The Neumann gap of a polyomino of 20 squares

· · · A · · · · · · ·
· · B C D · · · E · ·
· · F G H I J K L M N
O P Q · · R · S · · ·
· T · · · · · · · · ·

With ∂ψ/∂n = 0 on the boundary of these 20 unit squares, the continuum −∇² has λ₁ = 0. Bound λ₂. Where does the comparison with a graph lose?

Bounds are rounded outwards (lower ones down, upper ones up). Widths come from the printed bounds.

Let m be the mean of ψ on a square. Over adjacent pairs, Σ(m − m′)² ≤ ∫|∇ψ|², and the variance within the squares is at most ∫|∇ψ|²/π². Adding the variances between and within them gives 1/λ₂ ≤ 1/a + 1/π², where a is the gap of the squares' graph Laplacian.

Dropping BF and CG leaves a tree. Join every pair of squares by its path. By Cauchy–Schwarz, 20/a is at most the largest total length of the paths through one link.

link | smaller side | sizes | each side's summed distances to it | total length
HI | EIJKLMNRS | 9, 11 | 23, 29 | 9×11 + 11×23 + 9×29 = 613
IJ | EJKLMNS | 7, 13 | 15, 41 | 7×13 + 13×15 + 7×41 = 573
JK | EKLMNS | 6, 14 | 9, 54 | 6×14 + 14×9 + 6×54 = 534
GH | FGOPQT | 6, 14 | 14, 41 | 6×14 + 14×14 + 6×41 = 526
FG | FOPQT | 5, 15 | 9, 55 | 5×15 + 15×9 + 5×55 = 485
FQ | OPQT | 4, 16 | 5, 70 | 4×16 + 16×5 + 4×70 = 424
KL | ELMN | 4, 16 | 4, 69 | 4×16 + 16×4 + 4×69 = 404
DH | ABCD | 4, 16 | 5, 52 | 4×16 + 16×5 + 4×52 = 352
PQ | OPT | 3, 17 | 2, 86 | 3×17 + 17×2 + 3×86 = 343
CD | ABC | 3, 17 | 2, 68 | 3×17 + 17×2 + 3×68 = 289
LM | MN | 2, 18 | 1, 86 | 2×18 + 18×1 + 2×86 = 226
MN | N | 1, 19 | 0, 104 | 19 + 104 = 123
OP | O | 1, 19 | 0, 104 | 19 + 104 = 123
PT | T | 1, 19 | 0, 104 | 19 + 104 = 123
EL | E | 1, 19 | 0, 88 | 19 + 88 = 107
AC | A | 1, 19 | 0, 86 | 19 + 86 = 105
BC | B | 1, 19 | 0, 86 | 19 + 86 = 105
KS | S | 1, 19 | 0, 76 | 19 + 76 = 95
IR | R | 1, 19 | 0, 62 | 19 + 62 = 81

So a ≥ 20/613 and λ₂ ≥ 0.0325. The full Laplacian has the diagonal (1, 2, 4, 2, 1, 3, 3, 3, 3, 2, 3, 3, 2, 1, 1, 3, 2, 1, 1, 1). With 0.0518 taken off it, the pivots are 0.948, 1.95, 2.38, 1.53, 0.948, 2.29, 1.70, 1.21, 2.12, 1.48, 2.27, 1.45, 1.26, 0.155, 0.948, 1.89, 0.468, 0.028, −6.10, 0.0011. Only S's is negative, so a > 0.0518 and λ₂ ≥ 0.0515. From above, try a bilinear ψ with these corner values:

  ·   ·   ·  −9  −9   ·   ·   ·   ·   ·   ·   ·
  ·   · −10  −9  −8  −7   ·   ·  20  19   ·   ·
  ·   · −11 −10  −7  −3   5  11  18  20  22  23
−17 −16 −14 −12  −7  −1   4  13  16  20  22  23
−17 −16 −15 −14   ·   2   1  15  14   ·   ·   ·
  · −16 −16   ·   ·   ·   ·   ·   ·   ·   ·   ·

Summed from A to T, ∫|∇ψ|² = (4 + 12 + 28 + 84 + 12 + 52 + 106 + 160 + 264 + 348 + 166 + 64 + 24 + 6 + 6 + 16 + 28 + 60 + 22 + 4)/6 = 733/3, ∫ψ² = (2758 + 3606 + 2614 + 1446 + 13344 + 4996 + 2968 + 808 + 186 + 2622 + 7648 + 12352 + 15888 + 18228 + 9804 + 8380 + 6820 + 102 + 7576 + 8932)/36 = 65539/18 and ∫ψ = 5/4. Without its mean, ψ gives λ₂ ≤ 0.0672. On triangles of diameter h, Crouzeix–Raviart elements with Liu's correction, and conforming linear ones, give these lower and upper bounds:

h | edges | lower | upper | width/upper | time
1 | 139 | 0.0544 | 0.0682 | 20% | 10 ms
1/2 | 518 | 0.0582 | 0.0639 | 8.9% | 20 ms
1/4 | 1996 | 0.0599 | 0.0622 | 3.7% | 50 ms
1/8 | 7832 | 0.06060 | 0.06150 | 1.5% | 0.3 s (also bounding λ₃ to λ₆)

Test each step on an accurate normalized trial state, of energy 0.06105 (uncertified). Its Σ(m − m′)² is 0.05246, which is 86% of that energy. Its means carry 99.5% of the norm, and their Rayleigh quotient on the graph is 0.0527, against a ≈ 0.0519. The largest jumps in m are 0.11 at IJ, 0.10 at JK, 0.098 at HI and 0.069 at GH.